6 + 4 unequal charges on the sphere S² with the long-range repulsion −r

10 classical particles lie on the unit sphere in ℝ³: 6 of kind A with charge q = 1 and 4 of kind B with charge q = 2. A pair at chord distance r has the energy qq′ times −r. Enclose the lowest total energy E₀.

Bounds are rounded outwards (lower ones down, upper ones up). Unless stated otherwise, gaps come from the printed bounds.

With t = x·y = 1 − r²/2, two unit charges have f(t) = −(2 − 2t)^(1/2). The zonal polynomials of S² are P₁ = t, P₂ = (3t² − 1)/2, P₃ = (5t³ − 3t)/2, P₄ = (35t⁴ − 30t² + 3)/8, … By the addition theorem, Σ_ij z_i z_j P_k(t_ij) ≥ 0 for any weights z.

First take z = q. Then any h = Σ c_k P_k ≤ f with c₁, c₂, … ≥ 0 gives E₀ ≥ [196c₀ − 22h(1)]/2, as Σq = 14 and Σq² = 22. That is the Delsarte–Yudin problem for M = 98/11 ≈ 8.909 equal particles. If their low multipoles vanished, a particle's partners would have Σ t^j = M⟨t^j⟩ − 1, with the uniform average ⟨t^j⟩, that is −1, 1.9697, −1, 0.7818, … The best h of degree m touches f at the nodes t of their Gauss or Radau rule, with weights w, and proves 11 Σ w f. The table uses the unrounded t and w.
m | t (w) | f(t) | lower bound
1 | −0.126 (7.91) | −1.501 | −130.59
2 | −1 (1.85), 0.140 (6.06) | −2.000, −1.311 | −128.096
3 | −0.693 (3.33), 0.285 (4.58) | −1.840, −1.196 | −127.618

A single h touches f at the same t for all pairs, whatever their charges. Instead give pairs of the kinds a and b their own h_ab = c_ab + Σ G_k[a, b] P_k ≤ f. If the matrices G_k are positive semidefinite, each multipole term T_k = ½ Σ_ij q_i q_j G_k[a_i, a_j] P_k(t_ij) is nonnegative, and E is a constant plus Σ_pairs qq′(f − h_ab) + Σ T_k. A certificate of degree 4, checked in interval arithmetic, is
h_AA = −1.34306 + 0.7762 P₁ + 0.1556 P₂ + 0.0501 P₃ + 0.0135 P₄
h_AB = −1.35028 + 0.7563 P₁ + 0.1325 P₂ + 0.0306 P₃ + 0.0032 P₄
h_BB = −1.35813 + 0.737 P₁ + 0.1129 P₂ + 0.0187 P₃ + 0.0008 P₄
The G_k pass an exact positivity test, with determinants 7.0×10⁻⁵, 1.1×10⁻⁵, 5.1×10⁻⁷, 5.6×10⁻⁷. The constant is qq′c_ab for each pair, less ½q² Σ_k G_k[a, a] for each particle:
E₀ ≥ 15 × (−1.34306) + 48 × (−1.35028) + 24 × (−1.35813) − 3 × 0.9954 − 8 × 0.8694 = −127.49586.

Semidefinite programs give the best certificates. The middle columns are the dual optimum's nearest shell with at least 0.05 partners, as t (partners), and are uncertified.
degree | A around A | A around B | B around B | lower bound | seconds
1 | −0.024 (5) | −0.115 (6) | −0.214 (3) | −130.53 | 0.07
2 | 0.293 (4.38) | 0.153 (4.1) | −0.004 (2.67) | −128.032 | 0.09
4 | 0.555 (2.65) | 0.293 (3.09) | 0.061 (2.38) | −127.4919 | 0.1
5 | 0.534 (3.09) | 0.32 (2.48) | 0.082 (2.57) | −127.4802 | 0.2
9 | 0.536 (3.18) | 0.319 (2.33) | 0.091 (2.62) | −127.4785 | 0.3
16 | 0.535 (3.19) | 0.318 (2.33) | 0.092 (2.62) | −127.4785 | 0.5

The best of 800 numerical descents (point group C2v) has its nearest pairs in these ranges (up to four in a row).
pairs | t (partners) | energy of all such pairs
A around A | 0.65 to 0.64 (1), 0.55 (1.33), 0.19 (1.33), −0.31 (0.67) | −18.27300
A around B | 0.35 (1), 0.27 to 0.25 (1.5), −0.48 (1), −0.57 (0.5) | −74.56369
B around B | 0.12 to 0.06 (2.5), −0.95 (0.5) | −34.62589
So −127.4785 ≤ E₀ ≤ −127.4625. Relative to the correlation energy (the 11.46 saved over random positions), the gap is 1.4% with a single h of degree 3, and with matrices 27% at degree 1, 5.0% at 2, 0.26% at 4, 0.15% at 5, 0.14% at 9 and 0.14% at 16.

From unrounded values, the last gap comes from f − h on AA pairs (31%), T₅ (27%), T₆ (14%), f − h on AB pairs (10%) and other terms, each no larger (18% in all). In the degree-16 certificate, the top eigenvectors of G₁, G₂, …, times the charges, weight a B 1.94, 1.66, 1.1, 0.3 times as much as an A, against the charge ratio 2.